H in an anisotropic trap, m = 1: a lower bound from the local energy, built term by term

An electron moves at distance r from a charge 1 fixed at the origin, and at distance ρ from the z axis. A harmonic trap centred on the origin has frequency 2.5 along z and 0.8 across. E is the lowest level with angular momentum 1 about the z axis. In atomic units
  H = −∇²/2 + V, with V = −1/r + 8ρ²/25 + 25z²/8.
A large variational calculation gives E ≈ 2.06958 (computed). The task is to prove a lower bound without a basis set.

The configurations are 0 ≤ ρ ≤ r, and V = −1/r + 25r²/8 − 561ρ²/200. The lowest state is unique and has no nodes beyond those that its symmetry forces, so it is χ times a function of r and ρ, where χ = x + iy. As ∇²χ = 0, ∇²(χf) = χΔf, where Δf = ∇²f + 2∇χ·∇f/χ. Then
  |∇r|² = 1, |∇ρ|² = 1, ∇r·∇ρ = ρ/r, Δr = 4/r, Δρ = 3/ρ.

The local energy of φ = χ exp(−S) is
  W = Hφ/φ = V + ΔS/2 − |∇S|²/2.
For any state ψ of this form, integration by parts gives ⟨ψ|H − W|ψ⟩ = ∫|∇ψ − ψ∇φ/φ|²/2 ≥ 0, so E ≥ inf W (Barta's inequality). Here S must be finite inside the region. It may have cusps, but no kink across a surface, which would add a delta function to W. W is concave in the coefficients of S, so optimizing them is a convex problem with one constraint for each configuration, and only a few constraints are active. Adding a multiple of f to S changes W at the rate Δf/2 − ∇S·∇f. It can raise the best bound by at most its coefficient times the sum of these rates, weighted by the active constraints' Lagrange multipliers. Limits are for ε → 0⁺. Where W diverges, the constraint is that its leading coefficient is not negative, and the rates are those of that coefficient. The rates use the printed coefficients. Multipliers and optimized values are only computed. The multipliers add up to 1, apart from those where W diverges, and negligible ones are left out. “Proved” means that W ≥ the bound, with its denominators cleared, was verified rigorously for all configurations by Bernstein subdivision. Proved bounds are rounded down, and the gaps and their percentages come from the bounds and E as printed.

Start with S = αr, for which
  W = (2α − 1)/r − α²/2 + 25r²/8 − 561ρ²/200.
With α = 1.4, E ≥ 0.93 is proved, which leaves a gap of 1.1 to the computed E.
At the optimum, the active constraint is:
  (1) r = 1.42, ρ = 1.42 (perpendicular to the axis): multiplier 1
Constraint (1) lies on r = ρ, where
  W = (2α − 1)/ρ − α²/2 + 8ρ²/25.

Each new term comes from a scan of simple ones, with constants sized from the variational wave function. Every candidate in turn is added, with all the coefficients roughly optimized, and one is picked by how much of the gap it closes, with a penalty for a long Δf. The other candidates shown are sampled afterwards, favouring those that gain, but leaving out any that beat it or nearly tie. Pairs of the candidates shown are tried too, though some may be skipped. A pair is kept only if it looks clearly better than those tried that include the term picked and have no tiny coefficient. The search also tries dropping a term that it added earlier, or changing any constant in it. These tries are reported only when they are adopted.

Round 1. About 80 candidates are tried for a term βf, including these:
  f = ρ⁴/(0.5 + r)⁴, Δf = 24ρ²/(0.5 + r)⁴ − 48ρ⁴/(r(0.5 + r)⁵) + 20ρ⁴/(0.5 + r)⁶.
  f = r² − ρ², Δf = 2.
  f = ρ²/(r(5 + r)), Δf = 8/(r(5 + r)) − 6ρ²/(r³(5 + r)) − 6ρ²/(r²(5 + r)²) + 2ρ²/(r(5 + r)³).
  f = ρ²/(r(1 + r)), Δf = 8/(r(1 + r)) − 6ρ²/(r³(1 + r)) − 6ρ²/(r²(1 + r)²) + 2ρ²/(r(1 + r)³).
With all the coefficients optimized again:
  f | rate at (1) | best β | bound
  ρ⁴/(0.5 + r)⁴ | −0.35 | −1.8 | 1.49
  r² − ρ² | 1 | 0.72 | 1.65
  ρ²/(r(5 + r)) | −0.13 | −2.1 | 1.18
  ρ²/(r(1 + r)) | −0.36 | −0.47 | 1.09
Keep r² − ρ², so that S = αr + β(r² − ρ²).
With β = 0.72 and α = 1.3, E ≥ 1.64 is proved, which leaves a gap of 0.43.
At the optimum, the active constraints are:
  (1) r = 1.38, ρ = 1.38 (perpendicular to the axis): multiplier 0.79
  (2) r = 0.91, ρ = 0 (along the axis): multiplier 0.21
Constraint (2) lies on ρ = 0, where
  W = (2α − 1)/r + β + 25r²/8 − (α + 2βr)²/2.

Round 2. About 80 candidates are tried for a term γf, including these:
  f = ρ³/r², Δf = 15ρ/r² − 14ρ³/r⁴.
  f = ρ²/(5 + ρ²), Δf = 200/(5 + ρ²)³.
  f = ρ², Δf = 8.
  f = ρ²/(5 + ρ), Δf = 8/(5 + ρ) − 7ρ/(5 + ρ)² + 2ρ²/(5 + ρ)³.
With all the coefficients optimized again:
  f | rates at (1), (2) | weighted sum | best γ | bound
  ρ³/r² | −0.94, 0 | −0.74 | −0.037 | 1.66
  ρ²/(5 + ρ²) | −0.073, 0.8 | 0.11 | 2.2 | 1.73
  ρ² | 0.41, 4 | 1.2 | 0.33 | 1.97
  ρ²/(5 + ρ) | 0.014, 0.8 | 0.18 | 2.3 | 1.94
Keep ρ², so that S = αr + β(r² − ρ²) + γρ².
With γ = 0.34, β = 1.07 and α = 0.51, E ≥ 1.971 is proved, which leaves a gap of 0.099.
At the optimum, the active constraints are:
  (1) r = 1.86, ρ = 1.86 (perpendicular to the axis): multiplier 0.61
  (2) r = 0.666, ρ = 0.005 (at 0° to the axis): multiplier 0.39

Round 3. About 70 candidates are tried for a term δf, including these:
  f = ρ²/(2 + r²), Δf = 8/(2 + r²) − 18ρ²/(2 + r²)² + 8r²ρ²/(2 + r²)³.
  f = ρ⁴/r², Δf = 24ρ²/r² − 18ρ⁴/r⁴.
  f = ρ⁴/(5 + r)⁴, Δf = 24ρ²/(5 + r)⁴ − 48ρ⁴/(r(5 + r)⁵) + 20ρ⁴/(5 + r)⁶.
  f = ρ, Δf = 3/ρ. It makes εW → 3δ/2 at r = 0.5 + ε, ρ = ε, so δ ≥ 0.
  f = r²/(1 + r), Δf = 10/(1 + r) − 8r/(1 + r)² + 2r²/(1 + r)³.
  f = ρ²/(1 + r²), Δf = 8/(1 + r²) − 18ρ²/(1 + r²)² + 8r²ρ²/(1 + r²)³.
With all the coefficients optimized again:
  f | rates at (1), (2) | weighted sum | best δ | bound
  ρ²/(2 + r²) | −0.46, 1.6 | 0.34 | 0.097 | 1.992
  ρ⁴/r² | −3.6, 0.00068 | −2.2 | −0.042 | 2.019
  ρ⁴/(5 + r)⁴ | −0.0053, 0.00000029 | −0.0032 | −18 | 2.014
  ρ | −0.97, 300 | 120 | 0.12 | 2.030
  r²/(1 + r) | −0.571, 0.899 | 0.0023 | no gain (meaning under about 1% of what is left to gain)
  ρ²/(1 + r²) | −0.46, 2.8 | 0.81 | 0.074 | 2.001
Keep ρ, so that S = αr + β(r² − ρ²) + γρ² + δρ.
With δ = 0.13, γ = 0.326, β = 1.149 and α = 0.403, E ≥ 2.029 is proved, which leaves a gap of 0.041.
At the optimum, the active constraints are:
  (1) r = 1.6, ρ = 1.6 (perpendicular to the axis): multiplier 0.63
  (2) r = 1.23, ρ = 1 (at 54° to the axis): multiplier 0.37
  (3) r = ε, ρ = ε (at the origin, perpendicular to the axis): εW → 2α + 3δ/2 − 1, multiplier 0.17

Round 4. About 60 candidates are tried for a term ηf, including these:
  f = ρ²/(1 + ρ), Δf = 8/(1 + ρ) − 7ρ/(1 + ρ)² + 2ρ²/(1 + ρ)³.
  f = ρ³/(5 + r), Δf = 15ρ/(5 + r) − 10ρ³/(r(5 + r)²) + 2ρ³/(5 + r)³.
  f = ln(2 + r²), Δf = 10/(2 + r²) − 4r²/(2 + r²)².
  f = ln(0.2 + r² − ρ²), Δf = 2/(0.2 + r² − ρ²) − 4r²/(0.2 + r² − ρ²)² + 4ρ²/(0.2 + r² − ρ²)².
  f = ρ²/(5 + ρ²).
With all the coefficients optimized again:
  f | rates at (1), (2), (3) | weighted sum | best η | bound
  ρ²/(1 + ρ) | −0.49, 0.42, 0 | −0.15 | −0.23 | 2.051
  ρ³/(5 + r) | −0.15, 0.62, 0 | 0.13 | 0.12 | 2.046
  ln(2 + r²) | −0.26, −0.22, 0 | −0.25 | −0.13 | 2.058
  ln(0.2 + r² − ρ²) | 5, −4.4, 0 | 1.5 | 0.00082 | 2.031
  ρ²/(5 + ρ²) | −0.21, 0.15, 0 | −0.077 | −0.33 | 2.049
Keep ln(2 + r²), so that S = αr + β(r² − ρ²) + γρ² + δρ + η ln(2 + r²).
With η = −0.13, δ = 0.18, γ = 0.353, β = 1.195 and α = 0.366, E ≥ 2.0571 is proved, which leaves a gap of 0.012.

In all, S = 0.366r + 1.195(r² − ρ²) + 0.353ρ² + 0.18ρ − 0.13 ln(2 + r²)
gives E ≥ 2.0571. The gap is 1.1% of the first one. Optimized, all the terms give 2.0577, and leaving out one that was added earlier would give:
  without r² − ρ²: 0.93
  without ρ²: 1.73
  without ρ: 1.974